Ground-state conditions on ⟨XX + YY⟩ for the spin-1/2 XY model in a field on the pendant-spin hexaboride net, J = (1, 1, 1), h = 2

Spins 1/2 with Pauli matrices X, Y, Z sit on the infinite hexaboride net with one extra site hanging from every site. Its 3D cell has twelve sites (A1 to A6, B1 to B6), and A5(1,0,0) is A5 shifted by (1,0,0) cells. Each cell's 21 bonds form three symmetry classes:
class 1, J₁ = 1: A1–A2, A1–A3, A1–A4, A1–A6, A2–A3, A2–A4, A2–A5, A3–A5, A3–A6, A4–A5, A4–A6, A5–A6 (making octahedra)
class 2, J₂ = 1: A1–A5(1,0,0), A2–A6(0,−1,0), A3–A4(0,0,−1) (making dimers)
class 3, J₃ = 1: A1–B1, A2–B2, A3–B6, A4–B5, A5–B4, A6–B3 (to the pendant sites, making dimers)
H = Σ J (XᵢXⱼ + YᵢYⱼ) − h Σ Zᵢ counts each bond once, with h = 2. Bound t₁, the mean of ⟨XX + YY⟩ over the class-1 bonds, from both sides, for every periodic state that has the least energy per site, e.

Bounds and ranges are rounded outwards (lower ends down, upper ends up), and a tiny safety margin can shift even round values. Widths and percentages come from the printed numbers.

Let t₁, t₂, t₃ be the means of ⟨XX + YY⟩ over each class and m(A), m(B) those of ⟨Z⟩ over each letter's sites. Then e = t₁ + 0.25 t₂ + 0.5 t₃ − m(A) − m(B). Averaged over spin rotations about z, a bond has ⟨XX⟩ = ⟨YY⟩ = t/2. A ground state is stationary, ⟨[H, O]⟩ = 0 for any local O. It is also stable, ⟨P†[H, P]⟩ ≥ 0, as no local operator P can lower its energy (Bratteli–Kishimoto–Robinson). Both conditions are linear in the state, so they survive averaging over symmetries.

Call A1 site 0 and its neighbours A2, A3, A4, A6, A5(1,0,0), B1 sites 1 to 6. Then
  [H, X₀]/2i = −2Y₀ − Z₀Y₁ − Z₀Y₂ − Z₀Y₃ − Z₀Y₄ − Z₀Y₅ − Z₀Y₆
  [H, Y₀]/2i = 2X₀ + Z₀X₁ + Z₀X₂ + Z₀X₃ + Z₀X₄ + Z₀X₅ + Z₀X₆
For P = aX₀ + ibY₀, stability reads a²(2m(A) − 2t₁ − 0.5 t₂ − 0.5 t₃) + 2ab(−2) + b²(2m(A) − 2t₁ − 0.5 t₂ − 0.5 t₃) ≥ 0 for all real a and b. In particular a = ±b gives 4m(A) − 4t₁ − t₂ − t₃ − 4 ≥ 0 and 4m(A) − 4t₁ − t₂ − t₃ + 4 ≥ 0.

Any state bounds e from above. These repeat a unit along the given cell vectors, perhaps with commuting or disjoint gates on top, so that interval arithmetic can evaluate them on the infinite lattice.
optimized unit | repeated by | e ≤
24 unentangled spins | (1,1,0) (1,0,1) (0,1,1) | −2.1574
24 spins with 42 commuting gates exp(−iθSᶻSᶻ), one a bond, in local axes | (1,1,0) (1,0,1) (0,1,1) | −2.1919
two 12-site clusters | (1,1,0) (1,0,1) (0,1,1) | −2.1873
two 12-site clusters joined by six 4-site gates | (1,1,0) (1,0,1) (0,1,1) | −2.2030

The matrix ⟨P†Q⟩ over any list of operators is positive semidefinite in every state. A ground state averaged over symmetries keeps its energy, so entries can be equated under translations and 48 point operations, and many vanish or coincide by spin symmetries and time reversal. Optimizing over the remaining entries, or moments, is a semidefinite program, whose dual certificate is verified in interval arithmetic. Lists are centred on A1 and B1, with 1 included, and reach is the sum of an operator's sites' distances from the centre, in bonds. This positivity uses X, Y, Z to reach 2 (63+21); H's own bond strings to reach 4 (62+20); other Pauli strings on bonds to reach 2 (70+7); products of spins two steps apart to reach 2 (225+45). Stability uses X, Y, Z to reach 2 (63+21); bond strings to reach 1 (54+9). The equations come from those short products O of two listed operators whose commutator needs no new moment. Each row minimizes and maximizes t₁, and also e where no trial energy is assumed.
row | constraints | moments | equations | t₁ | width, of the possible 4 | e | seconds for t₁
1 | positivity, and e at most the unentangled state's | 944 | 0 | −0.597 to −0.213 | 9.6% | ≥ −2.2684 | 5
2 | positivity, and e at most the best trial state's | 944 | 0 | −0.571 to −0.285 | 7.2% | ≥ −2.2684 | 4
3 | positivity and stationarity, with no trial state | 944 | 21 | −0.667 to 1.216 | 47% | −2.2665 to 2.6998 | 3
4 | row 3, and stability for P on one site | 944 | 21 | −0.580 to 0.001 | 15% | −2.2665 to −1.9999 | 4
5 | row 3, and stability for sums of one-site operators | 1046 | 35 | −0.565 to −0.046 | 13% | −2.2665 to −1.9999 | 5
6 | row 5, with bond strings in those sums | 1244 | 72 | −0.550 to −0.064 | 12% | −2.2665 to −1.9999 | 10
7 | row 6 without stationarity | 1244 | 0 | −0.560 to −0.061 | 12% | −2.2672 to −1.9999 | 9
8 | row 6, and e at most the best trial state's | 1244 | 72 | −0.547 to −0.300 | 6.2% | ≥ −2.2665 | 8
9 | row 8 with longer lists | 3474 | 224 | −0.523 to −0.307 | 5.4% | ≥ −2.2566 | 78

A row inherits any bound of a row whose constraints it includes, where that is tighter than its own solve gave. Row 9 takes X, Y, Z to reach 3 (156+63); other Pauli strings on bonds to reach 4 (217+70) for positivity and X, Y, Z to reach 3 (156+63); bond strings to reach 2 (90+9) for stability. The trial energy alone (row 2) leaves a window of 0.286, stability and stationarity alone (row 6) leave 0.486, and together (row 8) they leave 0.247. With no wavefunction at all, the conditions prove e ≤ −1.9999, which is weaker than even the unentangled state.

The rows' certificates aren't printed. Row 9 gives the best lower bound on e, and a trial state the best upper one. So −2.2566 ≤ e ≤ −2.2030, which is 0.0456 to 0.0992 below the unentangled state's −2.1574. Diagonalizing 12 sites with periods (1,0,0) (0,1,0) (0,0,1) gives an uncertified −2.0000, which the upper bound rules out for the infinite lattice.
The result is −0.523 ≤ t₁ ≤ −0.307, from row 9. The unentangled state has −0.333, and the best trial state has −0.392. Row 8 also bounds other symmetry-averaged means:
mean | proved range
t₂ | −1.330 to −0.585
t₃ | −0.738 to −0.216
m(A) | 0.193 to 0.671
XX on A1–B4(1,0,0) (2 steps apart) | 0.095 to 0.330
XX on A1–A5 (2 steps apart) | 0.157 to 0.593
XX on A1–B4 (3 steps apart) | −0.299 to −0.038

At other fields, row 6 needs no trial state to give:
h | t₁ | e | width of e's range, relative to its lower end
0.5 | −0.597 to 0.001 | −1.5622 to −1.0119 | 35%
1 | −0.582 to −0.007 | −1.7218 to −1.0815 | 37%
1.5 | −0.573 to −0.024 | −1.9665 to −1.4999 | 24%
2.5 | −0.465 to −0.035 | −2.6180 to −2.4999 | 4.5%
3 | −0.303 to 0.001 | −3.0306 to −2.9999 | 1.0%
4 | −0.001 to 0.001 | −4.0001 to −3.9999 | 0.0050%